Orientation of bromofluoroacetylene in 300 kV/cm and 20 GW/cm²

Treat bromofluoroacetylene (SMILES FC#CBr) as a rigid linear rotor with B = 1.507 GHz. A static field of 300 kV/cm acts on its dipole of 0.35 D, and a nonresonant laser of 20 GW/cm², polarized along that field, acts on its polarizability anisotropy of 5.1 Å³ (B3LYP/def2-TZVPPD). The coupling is 0.5034 GHz per D·kV/cm and 0.3163 GHz per Å³·GW/cm². In units of B, rounded, with constants dropped and nuclear spin ignored,

H = J² − 35.1 cos θ − 21.4 cos²θ,

where θ is the angle between axis and field. The angular momentum J has projection M = 1 on the field. Bound the lowest energy E in this sector, and its ⟨cos θ⟩. All claims are about this model, not about experiment.

Bounds, including derived ones and the tabulated min U and max U, are rounded outwards (lower ones down, upper ones up). Slacks come from the printed numbers.

Put c = cos θ and write the state's θ dependence as (1 − c²)^(1/2)f(c). Then H takes f to −(1 − c²)f″ + 4cf′ + (2 − 35.1c − 21.4c²)f. Dropping the derivatives gives E ≥ −54.50, from c = 1. The field-free state f = 1 has ⟨c⟩ = 0 and ⟨c²⟩ = 0.2, so E ≤ −2.28.

For f = exp(∫W dc) the local energy is

U = 2 − 35.1c − 21.4c² + 4cW − (1 − c²)(W′ + W²),

and Barta's inequalities put E between its least and greatest values on [−1, 1]. The least is concave in W, so finding a good polynomial W is a convex problem.

W = 5.43 gives U = −27.4849 − 13.38c + 8.0849c², with minimum −33.021 at c = 0.83.

W = 5.7544 − 0.358c gives U ≈ −30.75512 − 7.96225c + 9.79496c² − 4.12015c³ + 0.12816c⁴, with minima −32.9148 at c = 0.75 and −32.9144 at c = 1.

W = 5.91333 − 0.70115c + 0.18808c² gives U ≈ −32.266322 − 3.530577c + 7.345752c² − 6.900038c³ + 2.680595c⁴ − 0.263745c⁵ + 0.035374c⁶, with minima −32.90211 at c = 0.62 and −32.90211 at c = 0.9.

In the table, Ritz's upper bound uses a polynomial f of one degree more than W. Degree 25 gives E ≤ −32.90090217, which is 30.6 below the field-free state's energy. Slack is the distance from min U up to that bound, relative to 30.6. The moments are those of the dual optimum, an uncertified distribution on the lowest points of U.

degree of W | min U | slack | max U | Ritz | ⟨c⟩ | ⟨c²⟩ | time
0 | −33.03 | 0.42% | −6 | −18 | 0.833 | 0.693 | 30 ms
1 | −32.915 | 0.046% | −8 | −26.9 | 0.828 | 0.698 | 60 ms
2 | −32.9022 | 0.0042% | −11 | −30.8 | 0.827 | 0.699 | 80 ms
3 | −32.90111 | 0.00068% | −13 | −32.33 | 0.827 | 0.699 | 100 ms
5 | −32.9009084 | 2.0×10⁻⁵% | −17 | −32.882 | 0.827 | 0.699 | 200 ms

The state of degree 25 has ⟨c⟩ = 0.827 and ⟨c²⟩ = 0.699. Altogether −32.9009084 ≤ E ≤ −32.90090217, or about −49.58 GHz for bromofluoroacetylene. Barta's lower bound is closer than Ritz's upper one in every row. The constant W = 35.1/4 would make U flat, and the bound exact, if the cos²θ coupling were W² ≈ 77.0 in place of 21.4.

E is concave in the coupling x = 35.1 of cos θ, with slope −⟨cos θ⟩. Lower bounds on either side (each from its own W), with the Ritz bound at x (rounded up), therefore enclose the slope. W of degree 0 gives E ≥ −24.77 at x = 25.1 and E ≥ −41.41 at 45.1, so (−24.77 + 32.9)/10 ≤ ⟨cos θ⟩ ≤ (−32.9 + 41.41)/10, or 0.813 ≤ ⟨cos θ⟩ ≤ 0.851. W of degree 1 gives E ≥ −30.438 at x = 32.1 and E ≥ −35.404 at 38.1, so (−30.438 + 32.9)/3 ≤ ⟨cos θ⟩ ≤ (−32.9 + 35.404)/3, or 0.820 ≤ ⟨cos θ⟩ ≤ 0.835. W of degree 5 gives E ≥ −32.818185 at x = 35 and E ≥ −32.983647 at 35.2, so (−32.818185 + 32.900902)/0.1 ≤ ⟨cos θ⟩ ≤ (−32.900902 + 32.983647)/0.1, or 0.82717 ≤ ⟨cos θ⟩ ≤ 0.82745. The mean dipole of bromofluoroacetylene along the field is between 0.289509 and 0.289608 D.

Gaps and ratios use the printed bounds unless stated. Intermediate decimals and uncertified values are each rounded from full precision. The final lower bound is the table's at degree 5.